Anticommutation bounds for the Ising–Dzyaloshinskii–Moriya model on a pair of butterflies sharing a body site

With Pauli matrices X, Y, Z on 7 sites, H is the sum of
3ZᵢZⱼ + XᵢYⱼ − YᵢXⱼ on i–j = 1–2, 1–4, 1–5, 2–3, 2–4, 2–5, 2–6, 2–7, 3–6, 3–7
Bound its lowest eigenvalue E₀.

Bounds, including those on the stars' eigenvalues, are rounded outwards (lower ones down, upper ones up). Percentages come from the printed bounds.

The 30 terms alone give E₀ ≥ −10×3 − 20×1 = −50. If strings P anticommute in pairs, (Σ cP)² = Σ c². Split H into such groups, and add up their minima:
  3Z₁Z₂ + X₁Y₄ − Y₁X₅ ≥ −√11
  X₁Y₂ − Y₁X₄ + 3Z₁Z₅ ≥ −√11
  −Y₁X₂ + 3Z₁Z₄ + X₁Y₅ ≥ −√11
  3Z₂Z₃ + X₃Y₆ − Y₃X₇ ≥ −√11
  X₂Y₃ + 3Z₃Z₆ + X₃Y₇ ≥ −√11
  −Y₂X₃ − Y₃X₆ + 3Z₃Z₇ ≥ −√11
  3Z₂Z₄ + X₂Y₅ − Y₂X₆ ≥ −√11
  X₂Y₄ + 3Z₂Z₅ − Y₂X₇ ≥ −√11
  −Y₂X₄ + 3Z₂Z₆ + X₂Y₇ ≥ −√11
  −Y₂X₅ + X₂Y₆ + 3Z₂Z₇ ≥ −√11
So E₀ ≥ −10×√11 ≥ −33.167.

Or split H into stars, each with half of each of one site's bonds. Their lowest eigenvalues are at least −4.965 for {1,3}, −9.39 for {2} and −3.562 for {4,5,6,7}, so E₀ ≥ −33.568.

From above, take a stabilizer state with Z₁Z₄ = Z₁Z₅ = Z₂Z₄ = Z₂Z₆ = Z₂Z₇ = Z₃Z₆ = −1. Then Z₂Z₅ = Z₁Z₄·Z₁Z₅·Z₂Z₄ = −1, Z₃Z₇ = Z₂Z₆·Z₂Z₇·Z₃Z₆ = −1, Z₁Z₂ = Z₁Z₄·Z₂Z₄ = +1 (frustrated) and Z₂Z₃ = Z₂Z₆·Z₃Z₆ = +1 (frustrated). The other 20 terms average 0, as each anticommutes with one of these (X₁Y₂ with Z₁Z₄, Y₁X₂ with Z₁Z₄, X₁Y₄ with Z₁Z₅, Y₁X₄ with Z₁Z₅, X₁Y₅ with Z₁Z₄, Y₁X₅ with Z₁Z₄, X₂Y₃ with Z₂Z₄, Y₂X₃ with Z₂Z₄, …). So E₀ ≤ −8×3 + 2×3 = −18.

Diagonalization certifies −21.96204 ≤ E₀ ≤ −21.96203. Relative to that upper bound, the groups are 51% off, the stars 53% and the stabilizer state 18%. A moment bound minimizes ⟨H⟩ requiring only ⟨O†O⟩ ≥ 0, for O in the span of 1 and:
  the 21 single Paulis (58 moments after symmetry): E₀ ≥ −35.615, 62% off
  the 30 terms, knowing only which anticommute (Lovász): E₀ ≥ −32.770, 49% off
  the terms, with their true products (111 moments): E₀ ≥ −23.104, 5.2% off
  + all strings on a site or bond (319 moments): E₀ ≥ −22.145, 0.83% off
  + products of touching terms (708 moments, 2 s): E₀ ≥ −21.96204, <0.001% off
  + products of any two terms (1139 moments, 16 s): E₀ ≥ −21.96204, <0.001% off

Uncertified means of each type of term:
term | Lovász | last relaxation | a ground state
ZZ | −0.916 | −0.485 | −0.485
XY | −0.265 | −0.370 | −0.370
YX | 0.265 | 0.370 | 0.370